Anticommuting sets for the transverse-field Ising model on an infinite three-leg ladder

Each site has a spin ½ with Pauli matrices X, Y, Z, and a string is a product of these. H is the sum of h over all shifts of the site numbers by multiples of 3. Enclose the ground-state energy per cell, e₀, for
  (a) h = 3Z₁Z₂ − Z₁Z₄ + 3Z₂Z₃ + 3Z₂Z₅ − Z₃Z₆ − 3X₁ − 5X₂ − 3X₃
  (b) h = −3Z₁Z₂ − 3Z₁Z₄ − 3Z₂Z₃ − Z₂Z₅ − 3Z₃Z₆ − 2X₁ − 2X₂ − 2X₃
  (c) h = −Z₁Z₂ − Z₁Z₄ − Z₂Z₃ − Z₂Z₅ − Z₃Z₆ − 2X₁ − 2X₂ − 2X₃

Bounds are rounded outwards (lower ones down, upper ones up). Percentages come from the rounded numbers as printed.

(a) Giving each term its own lowest eigenvalue, e₀ ≥ −22. After averaging the state over shifts, a string and its shifts have the same mean. These terms anticommute:
  Z₁Z₂ with X₁, X₂
  Z₁Z₄ with X₁, X₄
  Z₂Z₃ with X₂, X₃
  Z₂Z₅ with X₂, X₅
  Z₃Z₆ with X₃, X₆
A sum Σ aP of mutually anticommuting strings squares to Σ a², so it is at least −√(Σ a²). Splitting the terms into such groups,
  −3X₁ + 3Z₁Z₂ ≥ −√(9 + 9) = −3√2
  −5X₂ + 3Z₂Z₅ ≥ −√(25 + 9) = −√34
  −3X₃ + 3Z₂Z₃ ≥ −√(9 + 9) = −3√2
  −Z₁Z₄ − Z₃Z₆ ≥ −2 (term by term)
and e₀ ≥ −2 − 6√2 − √34 ≥ −16.3163.

Putting a = ⟨P⟩ gives Σ⟨P⟩² ≤ 1 on any such set. These inequalities can be added with weights, even where the sets overlap. The weighted sets
  2 × {Z₁Z₂, X₁}
  1 × {Z₁Z₂, X₂}
  1 × {Z₂Z₃, X₂}
  2 × {Z₂Z₃, X₃}
  1 × {Z₁Z₄, X₁}
  3 × {Z₂Z₅, X₂}
  1 × {Z₃Z₆, X₃}
add up to 3⟨Z₁Z₂⟩² + ⟨Z₁Z₄⟩² + 3⟨Z₂Z₃⟩² + 3⟨Z₂Z₅⟩² + ⟨Z₃Z₆⟩² + 3⟨X₁⟩² + 5⟨X₂⟩² + 3⟨X₃⟩² ≤ 11. By Cauchy–Schwarz, with each squared coupling divided by its coefficient in that sum,
  ⟨h⟩² ≤ 11·(9/3 + 1 + 9/3 + 9/3 + 1 + 9/3 + 25/5 + 9/3) = 242,
so e₀ ≥ −11√2 ≥ −15.5564.

For an upper bound, take the state (unnormalized, with Z = 1 on ↑), repeated every three sites:
  3|↑↑↑⟩ + 4|↑↑↓⟩ + 7|↑↓↑⟩ + 4|↑↓↓⟩ + 4|↓↑↑⟩ + 6|↓↑↓⟩ + 4|↓↓↑⟩ + 3|↓↓↓⟩ on sites 1, 2 and 3, with ⟨X₁⟩ = ⟨X₃⟩ = 152/167, ⟨Z₁⟩ = ⟨Z₃⟩ = 13/167, ⟨X₂⟩ = 142/167, ⟨Z₂⟩ = −13/167, ⟨Z₁Z₂⟩ = ⟨Z₂Z₃⟩ = −67/167
A term's mean is the product of its parts' means in the blocks. This gives ⟨h⟩ = 3·(−67/167) − (13/167)·(13/167) + 3·(−67/167) + 3·(−13/167)·(−13/167) − (13/167)·(13/167) − 3·(152/167) − 5·(142/167) − 3·(152/167) ≤ −12.1137.

Hence −15.5564 ≤ e₀ ≤ −12.1137, a gap of 28% of the trial energy's depth below the spectrum's mean (at 0). A ring of 12 sites gives −12.734 (uncertified).

(b) Term by term, e₀ ≥ −19. Grouping the terms,
  −2X₁ − 3Z₁Z₂ ≥ −√(4 + 9) = −√13
  −2X₂ − 3Z₂Z₃ ≥ −√(4 + 9) = −√13
  −2X₃ − 3Z₃Z₆ ≥ −√(4 + 9) = −√13
  −3Z₁Z₄ − Z₂Z₅ ≥ −4 (term by term)
and e₀ ≥ −4 − 3√13 ≥ −14.8167.

The weighted sets
  1 × {Z₁Z₂, X₁}
  2 × {Z₁Z₂, X₂}
  2 × {Z₂Z₃, X₂}
  1 × {Z₂Z₃, X₃}
  3 × {Z₁Z₄, X₁}
  1 × {Z₂Z₅, X₂}
  3 × {Z₃Z₆, X₃}
add up to 3⟨Z₁Z₂⟩² + 3⟨Z₁Z₄⟩² + 3⟨Z₂Z₃⟩² + ⟨Z₂Z₅⟩² + 3⟨Z₃Z₆⟩² + 4⟨X₁⟩² + 5⟨X₂⟩² + 4⟨X₃⟩² ≤ 13. By Cauchy–Schwarz,
  ⟨h⟩² ≤ 13·(9/3 + 9/3 + 9/3 + 1 + 9/3 + 4/4 + 4/5 + 4/4) = 1027/5,
so e₀ ≥ −14.3318.

For an upper bound, take these blocks side by side, repeated every three sites:
  |↑⟩ + 7|↓⟩ on site 1, with ⟨X₁⟩ = 7/25, ⟨Z₁⟩ = −24/25
  |↑↓⟩ + |↓↑⟩ + 7|↓↓⟩ on sites 2 and 3, with ⟨X₂⟩ = ⟨X₃⟩ = 14/51, ⟨Z₂⟩ = ⟨Z₃⟩ = −49/51, ⟨Z₂Z₃⟩ = 47/51
This gives ⟨h⟩ = −3·(−24/25)·(−49/51) − 3·(−24/25)·(−24/25) − 3·(47/51) − (−49/51)·(−49/51) − 3·(−49/51)·(−49/51) − 2·(7/25) − 2·(14/51) − 2·(14/51) ≤ −13.6470.

Hence −14.3318 ≤ e₀ ≤ −13.6470, a gap of 5.0% of the trial energy's depth below the spectrum's mean (at 0). A ring of 12 sites gives −13.699.

(c) Term by term, e₀ ≥ −11. Grouping the terms,
  −2X₁ − Z₁Z₂ ≥ −√(4 + 1) = −√5
  −2X₂ − Z₂Z₃ ≥ −√(4 + 1) = −√5
  −2X₃ − Z₃Z₆ ≥ −√(4 + 1) = −√5
  −Z₁Z₄ − Z₂Z₅ ≥ −2 (term by term)
and e₀ ≥ −2 − 3√5 ≥ −8.7083.

The weighted sets
  2 × {Z₁Z₂, X₁}
  1 × {Z₁Z₂, X₂}
  1 × {Z₂Z₃, X₂}
  2 × {Z₂Z₃, X₃}
  3 × {Z₁Z₄, X₁}
  3 × {Z₂Z₅, X₂}
  3 × {Z₃Z₆, X₃}
add up to 3⟨Z₁Z₂⟩² + 3⟨Z₁Z₄⟩² + 3⟨Z₂Z₃⟩² + 3⟨Z₂Z₅⟩² + 3⟨Z₃Z₆⟩² + 5⟨X₁⟩² + 5⟨X₂⟩² + 5⟨X₃⟩² ≤ 15. By Cauchy–Schwarz,
  ⟨h⟩² ≤ 15·(1/3 + 1/3 + 1/3 + 1/3 + 1/3 + 4/5 + 4/5 + 4/5) = 61,
so e₀ ≥ −√61 ≥ −7.8103.

For an upper bound, take these blocks side by side, repeated every three sites:
  3|↑⟩ + |↓⟩ on site 1, with ⟨X₁⟩ = 3/5, ⟨Z₁⟩ = 4/5
  7|↑↑⟩ + 3|↑↓⟩ + 2|↓↑⟩ + |↓↓⟩ on sites 2 and 3, with ⟨X₂⟩ = 34/63, ⟨Z₂⟩ = 53/63, ⟨X₃⟩ = 46/63, ⟨Z₃⟩ = 43/63, ⟨Z₂Z₃⟩ = 37/63
This gives ⟨h⟩ = −(4/5)·(53/63) − (4/5)·(4/5) − 37/63 − (53/63)·(53/63) − (43/63)·(43/63) − 2·(3/5) − 2·(34/63) − 2·(46/63) ≤ −6.8135.

Hence −7.8103 ≤ e₀ ≤ −6.8135, a gap of 15% of the trial energy's depth below the spectrum's mean (at 0). A ring of 12 sites gives −6.939.